The ⁵U terms of h¹⁴ with Coulomb repulsion on a sphere: a test of Hund's first rule by pair counting

14 electrons occupy the 22 states of one l = 5 shell, without spin–orbit coupling. With n_λ the number of pairs of orbital angular momentum λ,
H = 100 n₀ + 24 n₁ + 26 n₂ + n₃ + 4 n₄ − 11 n₅ − 5 n₆ − 16 n₇ − 5 n₈ − 14 n₉ + 21 n₁₀,
scaled and rounded from Coulomb repulsion on a sphere's surface, less its monopole part. Bound E, the lowest of the 37 ⁵U terms, and compare it with the term that Hund's rules pick.

Bounds are rounded outwards (lower ones down, upper ones up), the certificate's collected terms down, and the distance to Hund's term up. Gaps and percentages come from the printed numbers.

Hund's term ⁹Q occurs once and contains the determinant with m = 5, …, −5 up and m = 5, 4, 3 down. That has n₀ = 3/11, n₁ = 42/11, n₂ = 15/11, n₃ = 98/11, n₄ = 27/11, n₅ = 14, n₆ = 39/11, n₇ ≈ 19.80, n₈ = 51/11, n₉ ≈ 26.48 and n₁₀ = 63/11, so, from the unrounded numbers, E(⁹Q) ≈ −588.96.

Minimizing ⟨H⟩ over mean n_λ ≥ 0, under conditions that every state obeys, bounds E from below. Of the 91 pairs, spin 2 makes Y = n₁ + n₃ + n₅ + n₇ + n₉ = S(S + 1)/2 + 3·14·12/8 = 66 triplets. L = 15 fixes X = 2 n₁ + 6 n₂ + 12 n₃ + 20 n₄ + 30 n₅ + 42 n₆ + 56 n₇ + 72 n₈ + 90 n₉ + 110 n₁₀ at 240 + 14·12·30 = 5280. So E ≥ −1181.0, at n₆ = 36/5, n₇ = 66 and n₈ = 89/5. The squares of the charge and spin multipoles of rank k ≤ 10 can't be negative: G_k = 14 + 2 Σ R_k n_λ ≥ 0 and G′_k = 42 + 2 (Σ_(λ odd) − 3 Σ_(λ even)) R_k n_λ ≥ 0, with the 6j symbol R_k = 11(−1)^λ{5 5 λ; 5 5 k}. The eight holes form pairs too. In a channel of w = 2λ + 1 (singlet) or 3(2λ + 1) (triplet) states, reordering the operators counts h_λ = n_λ + w(1 − 2·14/22) ≥ 0 of them, so n₀ ≥ 3/11, n₁ ≥ 27/11, n₂ ≥ 15/11, n₃ ≥ 63/11, n₄ ≥ 27/11, n₅ ≥ 9, n₆ ≥ 39/11, n₇ ≥ 135/11, n₈ ≥ 51/11, n₉ ≥ 171/11 and n₁₀ ≥ 63/11. With v particles unpaired (the seniority), the quasi-spin Casimir gives n₀ = (14 − v)(10 − v)/44. The levels divide into 6 with v = 6 and 31 with v = 8, so n₀ ≤ 8/11.

Each step imposes the violated condition that raises the bound most. Only the closest runners-up are named, and bounds come from the unrounded minima.
1. G₂ = 14 + (390 n₀ + 351 n₁ + 277 n₂ + 176 n₃ + 60 n₄ − 55 n₅ − 149 n₆ − 198 n₇ − 174 n₈ − 45 n₉ + 225 n₁₀)/195 is −74.4 there. Imposing G₂ ≥ 0 gives E ≥ −805.7, at n₄ ≈ 19.98, n₅ = 614/29, n₆ ≈ 5.02 and n₉ ≈ 44.83. In its place, n₁₀ ≥ 63/11 would give −1032.1, n₃ ≥ 63/11 would give −1081.6 and n₁ ≥ 27/11 would give −1082.9.
2. G₄ = 14 + (234 n₀ + 156 n₁ + 36 n₂ − 69 n₃ − 107 n₄ − 60 n₅ + 36 n₆ + 96 n₇ + 36 n₈ − 108 n₉ + 36 n₁₀)/117 is −55.0 there. Imposing G₄ ≥ 0 gives E ≥ −618.6, at n₃ ≈ 19.59, n₆ ≈ 18.30, n₇ ≈ 18.76, n₉ ≈ 27.66 and n₁₀ ≈ 6.70. In its place, n₁₀ ≥ 63/11 would give −714.5, n₁ ≥ 27/11 would give −760.6 and G′₉ (which was −29) would give −766.6.
3. G₆ = 14 + (13260 n₀ + 3978 n₁ − 5066 n₂ − 5032 n₃ + 2040 n₄ + 5015 n₅ − 1271 n₆ − 4878 n₇ + 4614 n₈ − 1665 n₉ + 225 n₁₀)/6630 is −24.9 there. Imposing G₆ ≥ 0 gives E ≥ −588.4, at n₁ ≈ 10.64, n₃ ≈ 3.96, n₅ = 235/63, n₆ = 25, n₇ ≈ 7.10 and n₉ ≈ 40.58. In its place, n₅ ≥ 9 would give −594.8.
4. Imposing n₀ ≥ 3/11 gives E ≥ −572.4, at n₀ = 3/11, n₁ ≈ 10.23, n₃ ≈ 4.19, n₅ ≈ 3.71, n₆ = 272/11, n₇ ≈ 7.32 and n₉ ≈ 40.55. In its place, G₁₀ (which was −6.0) would give −579.4.
5. Imposing n₁₀ ≥ 63/11 gives E ≥ −563.6, at n₀ = 3/11, n₁ ≈ 4.83, n₃ ≈ 7.68, n₅ ≈ 10.96, n₆ = 19, n₇ ≈ 11.93, n₉ ≈ 30.59 and n₁₀ = 63/11. In its place, G₁₀ (which was −4.9) would give −565.1.
6. Imposing n₂ ≥ 15/11 gives E ≥ −557.4, at n₀ = 3/11, n₁ ≈ 4.27, n₂ = 15/11, n₃ ≈ 6.59, n₅ ≈ 12.00, n₆ = 194/11, n₇ ≈ 12.63, n₉ ≈ 30.52 and n₁₀ = 63/11. In its place, n₄ ≥ 27/11 would give −561.6.
7. Imposing n₄ ≥ 27/11 gives E ≥ −555.4, at n₀ = 3/11, n₁ ≈ 4.32, n₂ = 15/11, n₃ ≈ 5.56, n₄ = 27/11, n₅ ≈ 11.21, n₆ = 167/11, n₇ ≈ 14.67, n₉ ≈ 30.24 and n₁₀ = 63/11. In its place, G′₇ (which was −9.9) would give −556.2.
8. G₅ = 14 − (156 n₀ + 78 n₁ − 22 n₂ − 72 n₃ − 40 n₄ + 33 n₅ + 59 n₆ − 6 n₇ − 66 n₈ + 45 n₉ − 9 n₁₀)/78 is −16.0 there. Imposing G₅ ≥ 0 gives E ≥ −554.6, at n₀ = 3/11, n₁ ≈ 2.94, n₂ = 15/11, n₃ ≈ 9.50, n₄ = 27/11, n₅ ≈ 10.13, n₆ ≈ 9.69, n₇ ≈ 15.96, n₈ ≈ 5.50, n₉ ≈ 27.48 and n₁₀ = 63/11. In its place, G′₃ (which was −26) would give −554.6.
Now all 31 hold. For a certificate, subtract the conditions with rounded multipliers, collect terms, and give all 91 pairs the lowest coefficient:
H ≥ H − 12.556 G₂ − 4.978 G₄ − 1.6713 G₆ − 58.332 h₀ − 1.3946 h₁₀ − 4.5275 h₂ − 0.76052 h₄ − 0.05073 G₅ + 9.5517 (Y − 66) − 0.0015001 (X − 5280)
≥ −860.140 + 3.358 n₀ + 3.358 n₁ + 3.358 n₂ + 3.358 n₃ + 3.358 n₄ + 3.358 n₅ + 3.358 n₆ + 3.358 n₇ + 3.358 n₈ + 3.358 n₉ + 3.358 n₁₀
≥ −860.140 + 91·3.358 ≥ −554.6.

The best ⁵U vector in 145 determinants, with n_λ ≈ 0.30, 3.36, 1.65, 7.91, 3.28, 12.49, 5.47, 17.56, 7.32, 24.68, 6.97, gives E ≤ −506.1. Its excess of 48.5 over −554.6 comes from the certificate's terms (multiplier times value in the unrounded state), led by 12.556·1.45 for G₂ (38%), 4.978·3.24 for G₄ (33%), 1.6713·4.98 for G₆ (17%), 58.332·0.0315 for h₀ (4%) and 1.3946·1.25 for h₁₀ (4%). The linear program (7 ms) leaves a gap of 59% of 82.9, that vector's distance to ⁹Q. For O cubic in the fermion operators, O†O + OO† ≥ 0 has no three-body part. These T1 and T2 conditions (0.2 s) raise the bound to −529.9 (gap 29%).
So 59.0 ≤ E − E(⁹Q) ≤ 82.9, with the lower bound from the run with T1 and T2, whose own certificate isn't printed. The ⁵U terms obey Hund's first rule, as is proved from step 3 on.

Lower and upper bounds on the lowest term of each of these types, measured from ⁹Q:
term | how many | linear program | + T1, T2 | at most
⁵O | 76 | 34.2 | 57.4 | 82.5
⁵Q | 71 | 34.2 | 57.1 | 82.9
⁵R | 56 | 34.2 | 57.7 | 85.4
⁵T | 50 | 34.3 | 58.3 | 83.1
⁵U | 37 | 34.3 | 59.0 | 82.9
⁵V | 31 | 34.4 | 59.7 | 83.3
⁵W | 21 | 34.7 | 60.5 | 82.5
⁵X | 17 | 35.1 | 61.3 | 79.7
⁵Y | 10 | 35.5 | 62.2 | 88.0